Stability against breakup of a biexciton with hole masses 3 and 1 and electron masses 10 and 2 in a plane

Four point charges move in a continuous plane, with H = Σ pᵢ²/2mᵢ + Σᵢ<ⱼ qᵢqⱼ/rᵢⱼ and ħ = 1. Particles 1 to 4 have charges −1, +1, −1, +1 and masses 10, 3, 2, 1. E is the bottom of the spectrum, at zero total momentum. Labels such as 12 name groups of particles. Is there a bound state, and by how much?

All bounds are rounded outwards (lower ones down, upper ones up), with T and the required −V rounded up. Percentages come from the printed numbers and, except the first trial function's, are rounded down.

By the HVZ theorem the continuum starts at the lowest breakup into two fragments. A trial energy proves binding only against lower bounds on those. A fragment with no attraction counts as 0, and a pair with attraction −g/r and ν = 1/mᵢ + 1/mⱼ has −2g²/ν. Triples are bounded below by a verified local energy (Barta) or by their pairs. Upper bounds come from Gaussians or from their own breakups. Rounded outwards:
12: g = 1, ν = 13/30, energy [−4.6154, −4.6153]
14: g = 1, ν = 1.1, energy [−1.8182, −1.8181]
23: g = 1, ν = 5/6, energy −2.4
34: g = 1, ν = 1.5, energy [−1.3334, −1.3333]
123: [−4.6346, −4.6202], at least 0.10% below its pair 12
124: [−4.6232, −4.6153], not shown to be below its pair 12
134: [−1.9141, −1.8974], at least 4.3% below its pair 14
234: [−2.4128, −2.4032], at least 0.13% below its pair 23

The breakups are:
fragments | their charges | energy
12 + 34 | 0, 0 | [−5.9488, −5.9486]
123 + 4 | −1, +1 | [−4.6346, −4.6202]
124 + 3 | +1, −1 | [−4.6232, −4.6153]
14 + 23 | 0, 0 | [−4.2182, −4.2181]
234 + 1 | +1, −1 | [−2.4128, −2.4032]
134 + 2 | −1, +1 | [−1.9141, −1.8974]
13 + 24 | −2, +2 | 0
The lowest is 12 + 34.

A first trial function is exp(−Σ aᵢⱼrᵢⱼ²), with a₁₂ = 8.4, a₁₄ = 0.0087, a₂₃ = 0.015, a₃₄ = 0.69 and the rest zero. Its kinetic energy is Σaν ≈ (8.4 × 13/30 + 0.0087 × 1.1 + 0.015 × 5/6 + 0.69 × 1.5) ≈ 4.70. Each ⟨1/r⟩ is √(2π/Ω), where Ω is the pair's resistance in a network of conductances aᵢⱼ: Ω₁₂ = 0.1190, Ω₁₃ = 42.44, Ω₁₄ = 42.82, Ω₂₃ = 42.40, Ω₂₄ = 42.79, Ω₃₄ = 1.438. The potential energy is −7.266 + 0.3848 − 0.3831 − 0.3850 + 0.3832 − 2.090 ≈ −9.36. The total, about −4.66, is 22% short of −5.9488.

Sums of such Gaussians, with every aᵢⱼ locally optimized as a random search adds terms, under a growing cap on their widths, give in ball arithmetic the upper bounds U. Margins are relative, and rounded down.
Gaussians | U | margin below −5.9488 | seconds
1 | −4.66 | −21.7% | 0.08
3 | −5.62 | −5.53% | 0.2
8 | −5.91 | −0.653% | 0.7
20 | −5.9646 | 0.265% | 1.4
60 | −6.0102 | 1.03% | 3.2
200 | −6.0164 | 1.13% | 11

U first passes −5.9488 with 20 Gaussians. The system is bound, by at least 0.0676. A separate splitting of H into triples gives E ≥ −6.716, so the binding energy is at most 0.768.

In the last trial state (⟨1/r⟩ is rounded so as to raise the energy, and ⟨r⟩ is uncertified):
pairs | qᵢqⱼ | ⟨1/r⟩ | ⟨r⟩ | ⟨r⟩ of the pair alone
12 | −1 | 8.8294 | 0.233 | 0.217
13 | +1 | 1.4609 | 1.25 | –
14 | −1 | 1.5957 | 1.31 | 0.550
23 | −1 | 1.7971 | 1.24 | 0.417
24 | +1 | 1.3702 | 1.34 | –
34 | −1 | 2.6413 | 0.746 | 0.750
Its potential energy is thus V ≤ −12.032, and its kinetic energy is found to be T ≤ 10.189/m₁ + 10.113/m₂ + 1.2268/m₃ + 1.0134/m₄. For other masses the same state, best dilated, gives E ≤ −V²/(4T). That proves binding if it's below each breakup whose fragments don't have opposite charges, since a 1/r tail binds any that do. For example:
change | T | E ≤ | those breakups ≥ | verdict
m₁ × 0.8 | 6.2715 | −5.770 | −5.697 (12 + 34) | bound
m₁ × 1.25 | 5.8130 | −6.226 | −6.173 (12 + 34) | bound
m₂ × 0.8 | 6.8595 | −5.276 | −5.205 (12 + 34) | bound
m₂ × 1.25 | 5.3425 | −6.774 | −6.788 (12 + 34) | undecided
m₃ × 0.8 | 6.1701 | −5.865 | −5.847 (12 + 34) | bound
m₃ × 1.25 | 5.8941 | −6.140 | −6.044 (12 + 34) | bound
m₄ × 0.8 | 6.2701 | −5.772 | −5.759 (12 + 34) | bound
m₄ × 1.25 | 5.8141 | −6.224 | −6.154 (12 + 34) | bound
At the original masses it's enough that −V ≥ 11.966 > √(4 × 6.0167 × 5.9488). The repulsions add up to at most 2.832 and can only raise thresholds, so they could all be 2.3% stronger.